Four polarized electrons on a sphere around a monopole

Four polarized electrons move on a continuous sphere of radius R = 0.2 bohr, pierced evenly by six flux quanta (all Landau levels, no Zeeman term). In units of R and ħ²/mR², and with kinetic momenta π, H = Σ½πᵢ² + ΣV over six pairs, with V = 0.2/r along the chord r. E is the lowest level with L = 3.

Bounds are rounded outwards (lower ones down, upper ones up). Gaps come from the printed numbers.

Shells l = 3, 4, 5, 6, … have energies 1.5, 5.5, 10.5, 16.5, … This symmetry first occurs in the configuration (3)⁴, and has 1, 4, 7, 4, 6, 16, 3, … multiplets at kinetic energies 6, 10, 14, 15, 18, 19, 21, … So r ≤ 2 gives E ≥ 6 + 6 × 0.1 = 6.6.

In Legendre polynomials 1/r = ΣPₖ and r = 4/3 − (4/5)P₁ − (4/21)P₂ − (4/45)P₃ − (4/77)P₄ − … By exchange symmetry and angular momentum J, that state and the first of some other symmetries have these numbers of pairs.
pair | J | ⟨1/r⟩ = ⟨P₀⟩ + ⟨P₁⟩ + … | ⟨r⟩ | L = 3 | L = 2 | L = 4 | L = 0
(3)², antisymmetric | 1 | 1 − 11/16 + 5/16 − 1/12 + 1/132 + … = 315/572 | 119/65 | 9/14 | 12/7 | 17/14 | 3/7
(3)², antisymmetric | 3 | 1 − 3/8 − 5/72 + 1/12 − 1/132 + … = 1615/2574 | 1.6397 | 3 | 5/3 | 5/3 | 4
(3)², antisymmetric | 5 | 1 + 3/16 − 25/144 − 1/12 − 17/1452 + … ≈ 0.91833 | 1.2244 | 33/14 | 55/21 | 131/42 | 11/7
For L = 3, first order is 6 + 0.2 × (0.3540 + 1.8823 + 2.1646), so E ≤ 6.881. Bazley's V ≥ Π(ΠV⁻¹Π)⁻¹Π, with Π projecting on this configuration, puts 1/⟨r⟩ for ⟨1/r⟩, giving 6 + 0.2 × (0.3511 + 1.8296 + 1.9251) ≈ 6.821. The untouched levels start at 10, so E ≥ 6.821.

Projecting V + c on all products under a kinetic cut leaves the others above cut − 6c. For example 1/(V + 4.1) ≈ 0.233 − 0.00948P₁ − 0.00853P₂ − 0.00777P₃ − … Against Rayleigh–Ritz there, relative to the Coulomb shift 0.878:
cut | multiplets | c | lower | upper | gap | time
14 | 5 | 1.1 | 6.8731 | 6.8791 | 0.68% | 30 ms
19 | 22 | 2 | 6.8765 | 6.8787 | 0.25% | 90 ms
25 | 69 | 3 | 6.87761 | 6.87850 | 0.10% | 0.30 s
32 | 147 | 4.1 | 6.87797 | 6.87846 | 0.056% | 1.4 s
At the last cut c = 0 would give 6.87480. Altogether 6.87797 ≤ E ≤ 6.87846. In the trial state's main configurations, the projected (and trial) state has weight 1.000 (1.000) in (3)⁴, and its pairs average P₁ ≈ −0.190 (−0.190), P₂ ≈ −0.072 (−0.072) and P₃ ≈ 0.001 (0.001).

The same method encloses those other symmetries' lowest levels.
symmetry | first in | first order | lowest level | against E
L = 2 | (3)⁴ | 6 + 0.2 × (0.9441 + 1.0457 + 2.4052) ≈ 6.879 | [6.87703, 6.87781] | 0.00016 to 0.00143 below
L = 4 | (3)⁴ | 6 + 0.2 × (0.6687 + 1.0457 + 2.8643) ≈ 6.916 | [6.91259, 6.91351] | 0.03413 to 0.03554 above
L = 0 | (3)⁴ | 6 + 0.2 × (0.2360 + 2.5097 + 1.4431) ≈ 6.838 | [6.83613, 6.83663] | 0.04134 to 0.04233 below